Density-matrix bounds for diazirine (CH₂N₂) as the C–H1 bond stretches, (8e, 8o)

The model geometry is C2v, with these bond lengths in Å: each C–N 1.46; N1–N2 1.22; each C–H 1.09. Angle: H1–C–N1 118°. Dihedral: H1–C–N1–N2 about −104°. From there C–H1 is set to r = 0.9, 1.09, 1.3, 1.6, 1.9, 2.2 and 2.7 Å, the pieces moving rigidly. At each point H is the Coulomb Hamiltonian of 8 electrons in the 8 natural orbitals of a ¹A′ CASSCF/cc-pVDZ solution, with 7 inner orbitals (4 a′, 3 a″) kept full. This finite model is defined by its integrals in double precision, and its lower bounds say nothing about the continuum.

Orbitals at 1.09 Å (Cs labels; main atomic weights):
1 (a′): σ(C–H); H 1s 42%, C 2s 34%
2 (a′): σ(C–H); C 2p 56%, H 1s 41%
3 (a′): σ(N1–N2); N 2p 94%
4 (a′): mixed; N 2p 95%
5 (a″): mixed; N 2p 99%
6 (a″): σ*(N1–N2); N 2p 73%, N 2s 22%
7 (a′): σ*(C–H); H 1s 53%, C 2s 32%
8 (a′): σ*(C–H); H 1s 53%, C 2p 40%

E(r) is H's lowest singlet eigenvalue, in millihartree (mEh) from −147.846 hartree. The correlation energy will mean its depth below the restricted Hartree–Fock solution of H that is reached from Φ, the closed-shell determinant of these orbitals with most weight in that state. How do the lower bounds hold up along this path, and do MP2 or coupled cluster fall below them?

Energy bounds are rounded outwards (lower ones down, upper ones up), and MP2, CCSD and CCSD(T) energies towards E. The bounds' gaps, and the percentages that follow, come from the printed numbers.

⟨H⟩ is linear in the one- and two-electron density matrices (the moments), so its minimum under conditions that every state obeys is a lower bound, here certified in interval arithmetic. The minimizing moments are called the optimum. With annihilators a, occupations n = a†a and their total N, ⟨B†B⟩ ≥ 0 for any linear combination B of monomials aa (D), a†a† (Q) or a†a (G). For aaa (T1) or a†aa (T2), the three-electron terms cancel in ⟨B†B + BB†⟩ ≥ 0. The moments are spin-invariant, and obey the sum rules ⟨X(N − 8)⟩ = ⟨XS_z⟩ = 0 for X = 1 or a†a.

Full CI gives the trial state Ψ (¹A′), which is numerically exact, so the gaps below are the lower bounds' own slack.
r | natural occupations | weight of Φ | correlation energy | E ≤
0.9 Å | 1.99 1.98 1.98 1.92 0.08 0.02 0.02 0.01 | 0.94 | 111 | −77.276
1.09 Å | 1.98 1.98 1.98 1.92 0.08 0.02 0.02 0.02 | 0.93 | 115 | −115.125
1.3 Å | 1.98 1.98 1.97 1.92 0.08 0.03 0.02 0.02 | 0.92 | 121 | −98.245
1.6 Å | 1.98 1.98 1.94 1.91 0.08 0.08 0.02 0.02 | 0.90 | 133 | −49.750
1.9 Å | 1.98 1.98 1.93 1.83 0.17 0.08 0.02 0.02 | 0.86 | 149 | −6.378
2.2 Å | 1.98 1.98 1.93 1.69 0.30 0.07 0.02 0.02 | 0.80 | 171 | 23.305
2.7 Å | 1.98 1.98 1.93 1.42 0.58 0.07 0.02 0.02 | 0.67 | 217 | 46.902

Lower bounds, with each gap as a share of the correlation energy:
r | DQ | DQG | DQG+T1 | DQG+T1+T2
0.9 Å | −301 (202%) | −81.06 (3.4%) | −78.603 (1.2%) | −77.395 (0.11%)
1.09 Å | −347 (202%) | −119.28 (3.6%) | −116.532 (1.2%) | −115.256 (0.11%)
1.3 Å | −344 (203%) | −102.86 (3.8%) | −99.767 (1.3%) | −98.394 (0.12%)
1.6 Å | −399 (263%) | −55.17 (4.1%) | −51.472 (1.3%) | −49.939 (0.14%)
1.9 Å | −393 (259%) | −12.67 (4.2%) | −8.297 (1.3%) | −6.613 (0.16%)
2.2 Å | −366 (228%) | 16.48 (4.0%) | 21.25 (1.2%) | 23.029 (0.16%)
2.7 Å | −320 (169%) | 40.01 (3.2%) | 44.83 (0.95%) | 46.601 (0.14%)
mean seconds | 0.2 | 0.4 | 0.8 | 6.1

Next is the DQG optimum, uncertified. An eigenvalue is the least value of a condition's mean square over B with coefficients of norm 1 (– if above −10⁻⁵).
r | DQG gap | largest difference from Ψ's occupations | T1 eigenvalue | T2 eigenvalue | gap closed by T1
0.9 Å | 3.784 | 0.0072 | −0.0041 | −0.010 | 65%
1.09 Å | 4.155 | 0.0075 | −0.0053 | −0.013 | 66%
1.3 Å | 4.615 | 0.0080 | −0.0063 | −0.016 | 67%
1.6 Å | 5.42 | 0.0087 | −0.0069 | −0.018 | 68%
1.9 Å | 6.292 | 0.0093 | −0.0079 | −0.019 | 70%
2.2 Å | 6.825 | 0.010 | −0.0097 | −0.018 | 70%
2.7 Å | 6.892 | 0.013 | −0.013 | −0.019 | 70%

At 1.09 Å, Ψ has the leading weights |22220000⟩ 0.932, |22202000⟩ 0.032, |22111100⟩ 0.013 (digits are occupations of that point's natural orbitals, in order). The DQG optimum violates T1, for example on orbitals 2 [σ(C–H)], 4 [mixed] and 8 [σ*(C–H)]. For B = a₈↑a₄↑a₂↑ (braces are anticommutators), {B†, B} = n₂↑n₄↑n₈↑ + (1−n₂↑)(1−n₄↑)(1−n₈↑) = 1 − n₂↑ − n₄↑ − n₈↑ + n₂↑n₄↑ + n₂↑n₈↑ + n₄↑n₈↑ has the mean 0.002 in Ψ, but −0.003 in that optimum. Alone, this inequality gives E ≥ −119.26, closing 0.5% of the gap.

That optimum also violates T2, for example on orbitals 2 [σ(C–H)], 5 [mixed] and 8 [σ*(C–H)]. For B = a†₅↓a₈↑a₂↑, {B†, B} = n₂↑(1−n₅↓)n₈↑ + (1−n₂↑)n₅↓(1−n₈↑) = n₅↓ − n₂↑n₅↓ + n₂↑n₈↑ − n₅↓n₈↑ has the mean 0.002 in Ψ, but −0.003 in that optimum. Alone, this inequality gives E ≥ −119.26, closing 0.5% of the gap.

At 2.7 Å, where the DQG gap is largest in mEh, Ψ has the leading weights |22220000⟩ 0.671, |22202000⟩ 0.272, |22020200⟩ 0.018. The DQG optimum violates T1, for example on orbitals 3 [mixed], 4 [σ(C–H1)], 5 [σ*(C–H1)] and 6 [mixed]. Take B₁ = a₆↑a₅↑a₃↓ and B₂ = a₆↑a₄↓a₃↑.
rounded mean of | Ψ | DQG
{B₁†, B₁} = n₃↓n₅↑n₆↑ + (1−n₃↓)(1−n₅↑)(1−n₆↑) = 1 − n₃↓ − n₅↑ − n₆↑ + n₃↓n₅↑ + n₃↓n₆↑ + n₅↑n₆↑ | 0.007 | 0.008
{B₂†, B₂} = n₃↑n₄↓n₆↑ + (1−n₃↑)(1−n₄↓)(1−n₆↑) | 0.002 | 0.000
{B₁†, B₂} = [n₆↑ + (1−n₆↑)]a†₃↓a†₅↑a₄↓a₃↑ = a†₃↓a†₅↑a₄↓a₃↑ | −0.001 | 0.008
In the last column B₂ has a mean square of about zero, which by Cauchy–Schwarz leaves no room for such a cross term. For B = B₁ − B₂, ⟨B†B + BB†⟩ = 0.008 + 0.000 − 2×0.008 = −0.008, against 0.011 in Ψ. Alone, this 2×2 block gives E ≥ 40.13, closing 1.7% of the gap.

That optimum also violates T2, for example on orbitals 3 [mixed], 5 [σ*(C–H1)] and 6 [mixed]. Take B₁ = a†₃↓a₆↑a₃↑ and B₂ = a†₅↓a₆↑a₃↑.
rounded mean of | Ψ | DQG
{B₁†, B₁} = n₃↑(1−n₃↓)n₆↑ + (1−n₃↑)n₃↓(1−n₆↑) = n₃↓ − n₃↑n₃↓ + n₃↑n₆↑ − n₃↓n₆↑ | 0.003 | 0.001
{B₂†, B₂} = n₃↑(1−n₅↓)n₆↑ + (1−n₃↑)n₅↓(1−n₆↑) | 0.002 | 0.001
{B₁†, B₂} = −[n₃↑n₆↑ − (1−n₃↑)(1−n₆↑)]a†₅↓a₃↓ = (1 − n₃↑ − n₆↑)a†₅↓a₃↓ | 0.000 | 0.006
In the last column the cross term's size exceeds the Cauchy–Schwarz limit √(0.001×0.001) = 0.001. For B = B₁ − B₂, ⟨B†B + BB†⟩ = 0.001 + 0.001 − 2×0.006 = −0.010, against 0.005 in Ψ. Alone, this 2×2 block gives E ≥ 40.12, closing 1.6% of the gap.

MP2, CCSD (iterated from the CISD amplitudes) and CCSD(T) are floating-point values for the same H, on the restricted Hartree–Fock solution that Φ relaxes to. A ? means that the printed bounds do not decide. Unmarked values lie above E.
r | HOMO–LUMO gap (hartree) | MP2 | CCSD | CCSD(T)
0.9 Å | 0.71 | −54.2 | −76.77 | −76.83
1.09 Å | 0.70 | −90.2 | −114.59 | −114.67
1.3 Å | 0.69 | −70.5 | −97.63 | −97.77
1.6 Å | 0.65 | −15.8 | −48.91 | −49.23
1.9 Å | 0.53 | 37.1 | −5.08 | −5.79
2.2 Å | 0.42 | 79.7 | 25.30 | 23.86
2.7 Å | 0.30 | 126.0 | 50.4 | 46.68 ?
None of the values shown falls below a lower bound.

One point's lower bound and another's upper bound enclose E(2.7 Å) − E(1.09 Å), which the trial energies put at 162.027.
conditions | at least | at most | width over that
DQG | 40.01 − (−115.125) = 155.135 | 46.902 − (−119.28) = 166.182 | 6.8%
DQG+T1 | 44.83 − (−115.125) = 159.955 | 46.902 − (−116.532) = 163.434 | 2.1%
DQG+T1+T2 | 46.601 − (−115.125) = 161.726 | 46.902 − (−115.256) = 162.158 | 0.27%
DQG proves that 1.09 Å is the lowest of these points in this orbital space, whereas DQ cannot rule out 0.9 Å, 1.3 Å, 1.6 Å, 1.9 Å, 2.2 Å or 2.7 Å.